Choosing moments to bound the energy of an eight-site piece of the triangular lattice in the Hubbard model

The sites, with one orbital each, lie on a triangular grid:

 1   2   3   4
   5   6
     7   8

The 12 nearest-neighbour bonds are 1–2–3–4, 5–6–7–8, 1–5, 2–5, 2–6, 3–6, 5–7 and 6–8. The Hamiltonian is H = −t Σ hᵢⱼ + U Σ nᵢ↑nᵢ↓, where hᵢⱼ = Σσ (c†ᵢσ cⱼσ + h.c.) hops along a bond. Here t = −1 and U = 2, so energies are in units of |t|.

E₀ is the lowest energy of this finite lattice model with six electrons. Which of 12 families of constraints raise a lower bound on it most cheaply?

Bounds are rounded outwards (lower ones down, upper ones up), and in the table of candidates, shares between 1.5% and 2% are rounded down. Unless stated otherwise, gaps and percentages come from the printed numbers.

The one-electron levels are −1.963, −1.645, −1.455, −0.576, −0.225, 1.066, 1.330 and 3.469, so six free electrons close a shell below a gap of 0.879, at a total of −10.13. With the interaction, the best determinant found gives E₀ ≤ −7.6515, and a Lanczos vector of spin 0 over 3136 determinants gives E₀ ≤ −8.0647. Their difference, 0.4132, serves as the correlation energy.

A ground state makes the matrix ⟨A†B⟩ positive semidefinite for A, B in any list of operators, and has ⟨A†(Σnᵢ − 6)⟩ = 0, so the least ⟨H⟩ under these conditions is a lower bound. The first list has 1, cᵢσ, nᵢ, nᵢ↑nᵢ↓, cᵢ↑cᵢ↓, the spins Sᵢ and their adjoints. Averaging over spin rotations leaves 212 unknown moments, and the bound is −10.1137. No state has the optimal moments found. They make site 2 empty, single and double with probabilities p₀ = 0.000, p₁ = 1.000 and p₂ = 0.000, for which Cauchy–Schwarz limits √(⟨h₁₂⟩² + ⟨h₂₃⟩² + ⟨h₂₅⟩² + ⟨h₂₆⟩²) to √(8p₁)(√p₀ + √p₂) = 0.00, yet they have √(1.039² + 0.984² + 0.443² + 0.904²) = 1.75.

At site 3 the equations of motion are
  [c₃↑, H] = c₂↑ + c₄↑ + c₆↑ + 2n₃↓c₃↑,
  [n₃↓c₃↑, H] = 2n₃↓c₃↑ + (n₃↓c₂↑ − S⁻₃c₂↓ + c†₂↓c₃↑c₃↓) + (n₃↓c₄↑ − S⁻₃c₄↓ + c†₄↓c₃↑c₃↓) + (n₃↓c₆↑ − S⁻₃c₆↓ + c†₆↓c₃↑c₃↓).
They suggest some of these 12 candidates, each taken together with adjoints, spin-rotated images and i ↔ j:
- Hubbard operators: nᵢ↓cᵢ↑ on the 8 sites
- spin-flip hops: c†ᵢ↑cⱼ↓ on the 12 bonds
- triplet pairs: cᵢ↑cⱼ↑ on the 12 bonds
- spin-dressed electrons: Sᶻᵢcⱼ↑ + S⁻ᵢcⱼ↓ on the 12 bonds
- charge-dressed electrons: nᵢcⱼ↑ on the 12 bonds
- pair-dressed holes: c†ⱼ↓cᵢ↑cᵢ↓ on the 12 bonds
- electron triples: cᵢ↑cᵢ↓cⱼ↑ on the 12 bonds
- spin-dressed Hubbard operators: Sᶻᵢ(nⱼ↓ − ½)cⱼ↑ + S⁻ᵢ(nⱼ↑ − ½)cⱼ↓ on the 12 bonds
- distant spin dressings: Sᶻᵢcₖ↑ + S⁻ᵢcₖ↓ on the 11 pairs i, k two bonds apart
- distant charge dressings: nᵢcₖ↑ on the 11 pairs i, k two bonds apart
- two-site density matrices: ρ ⪰ 0 on the 12 bonds
- three-site density matrices: ρ ⪰ 0 on the 20 connected triples

Each round tries every candidate left. The table gives the share of the remaining gap that it closes, and in brackets the moments that it adds. Of those that close at least 2% and a third of the round's largest share, the best per added moment is kept. A row ends when its family is kept, and too large means over 3500 moments. Nothing tried in round 6 reaches 2%, so we stop there. Figures for sets whose bounds aren't printed use unrounded values.

candidate | round 1 | round 2 | round 3 | round 4 | round 5 | round 6
Hubbard operators | 78% (84)
spin-flip hops | 1.6% (228) | 0% (204) | 1% (159) | 0.1% (135) | 0.1% (105) | 0.1% (105)
triplet pairs | 0% (66) | 0% (66) | 0% (66) | 0% (66) | 0% (36) | 0% (36)
spin-dressed electrons | 0% (414) | 74% (492)
charge-dressed electrons | 30% (396) | 41% (474) | 40% (746) | 26% (942)
pair-dressed holes | 36% (372) | 18% (492) | 23% (764) | 17% (977) | too large | too large
electron triples | 0% (363) | 0% (339) | 0.2% (309) | <0.1% (309) | 0.3% (279) | 0.1% (279)
spin-dressed Hubbard operators | 0% (474) | 30% (492) | 37% (720) | 29% (1094) | too large | too large
distant spin dressings | 0% (364) | 22% (451) | 44% (758)
distant charge dressings | 8% (358) | 6% (445) | 8% (823) | 12% (954) | 25% (656)
two-site density matrices | 31% (36) | 15% (0) | 7% (0) | 6% (0) | 0.3% (0) | 0% (0)
three-site density matrices | 72% (1429) | 42% (1360) | 32% (1120) | 18% (1060) | 10% (860) | too large

round | added | moments | largest block | seconds for the kept set | E₀ ≥ | gap/correlation energy
1 | Hubbard operators | 296 | 16 | 0.07 | −8.5217 | 111%
2 | spin-dressed electrons | 788 | 40 | 0.7 | −8.1831 | 29%
3 | distant spin dressings | 1546 | 62 | 1.9 | −8.1311 | 16%
4 | charge-dressed electrons | 2488 | 86 | 6.9 | −8.1140 | 12%
5 | distant charge dressings | 3144 | 105 | 15 | −8.1019 | 9.0%

The spin-dressed electrons work together with the Hubbard operators: they raise the bound by under 0.001 in round 1, but by 0.3386 in round 2. Once the Hubbard operators are in, the gain from three-site density matrices falls from 1.472 to 0.190. Leaving one family out of the final set multiplies its gap by 9.9 (Hubbard operators), 4.1 (spin-dressed electrons), 1.68 (distant spin dressings), 1.57 (charge-dressed electrons) and 1.33 (distant charge dressings).

Here are some uncertified moments of the optima found, beside the trial state's. Spin correlations are left out where the energy needn't fix them yet.

moment | round 1 | round 2 | round 5 | trial state
⟨n₁⟩ | 0.681 | 0.639 | 0.617 | 0.599
⟨n₂⟩ | 0.861 | 0.906 | 0.918 | 0.926
⟨n₃⟩ | 0.807 | 0.853 | 0.863 | 0.872
⟨n₄⟩ | 0.521 | 0.561 | 0.564 | 0.562
⟨n₅⟩ | 0.794 | 0.773 | 0.765 | 0.765
⟨n₁↑n₁↓⟩ | 0.023 | 0.034 | 0.037 | 0.040
⟨n₂↑n₂↓⟩ | 0.077 | 0.143 | 0.156 | 0.166
⟨n₃↑n₃↓⟩ | 0.081 | 0.129 | 0.138 | 0.144
⟨n₄↑n₄↓⟩ | 0.016 | 0.029 | 0.032 | 0.034
⟨n₅↑n₅↓⟩ | 0.053 | 0.079 | 0.081 | 0.085
⟨h₁₂⟩ | −0.917 | −1.011 | −1.025 | −1.037
⟨h₁₅⟩ | −0.813 | −0.649 | −0.612 | −0.589
⟨h₂₃⟩ | −0.802 | −0.826 | −0.806 | −0.806
⟨h₂₅⟩ | −0.443 | −0.477 | −0.481 | −0.481
⟨h₂₆⟩ | −0.743 | −0.796 | −0.841 | −0.862
⟨S₁·S₂⟩ | – | −0.149 | −0.141 | −0.136
⟨S₁·S₅⟩ | – | −0.048 | −0.025 | −0.018
⟨S₂·S₃⟩ | – | −0.091 | −0.075 | −0.071
⟨S₂·S₅⟩ | – | −0.011 | −0.010 | −0.011

The mean occupations per one-electron orbital, each rounded on its own, are:

level | round 1 | round 2 | round 5 | trial state
−1.963 | 1.887 | 1.933 | 1.912 | 1.915
−1.645 | 1.743 | 1.870 | 1.902 | 1.928
−1.455 | 1.681 | 1.819 | 1.871 | 1.894
−0.576 | 0.521 | 0.197 | 0.134 | 0.095
−0.225 | 0.150 | 0.106 | 0.104 | 0.088
1.066 | 0.010 | 0.035 | 0.037 | 0.037
1.330 | 0.006 | 0.027 | 0.029 | 0.030
3.469 | 0.001 | 0.013 | 0.012 | 0.014

With the multipliers checked in interval arithmetic, the families kept give −8.1019 ≤ E₀ ≤ −8.0647. For other values of U, here is the bracket with the first list and Hubbard operators, and the share of it that one more family closes.

U | −8 | −2 | 1 | 4 | 8 | 16
E₀ ≤ | −27.115 | −13.194 | −8.970 | −6.902 | −5.930 | −5.350
E₀ ≥ | −28.069 | −13.497 | −9.094 | −8.029 | −7.682 | −7.491
spin-flip hops | 0% | 0% | 0% | 1% | 0% | 0%
triplet pairs | 0% | 0% | 0% | 0% | 0% | 0%
spin-dressed electrons | 18% | 44% | 73% | 69% | 68% | 68%
charge-dressed electrons | 63% | 52% | 46% | 38% | 40% | 43%
pair-dressed holes | 24% | 21% | 23% | 13% | 6% | 2%
electron triples | 0% | 0% | 0% | 0% | 0% | 0%
spin-dressed Hubbard operators | 13% | 15% | 32% | 32% | 40% | 50%
distant spin dressings | 3% | 7% | 27% | 14% | 10% | 7%
distant charge dressings | 6% | 7% | 11% | 4% | 2% | 1%
two-site density matrices | 3% | 3% | 1% | 25% | 26% | 30%
three-site density matrices | 41% | 20% | 32% | 48% | 54% | 59%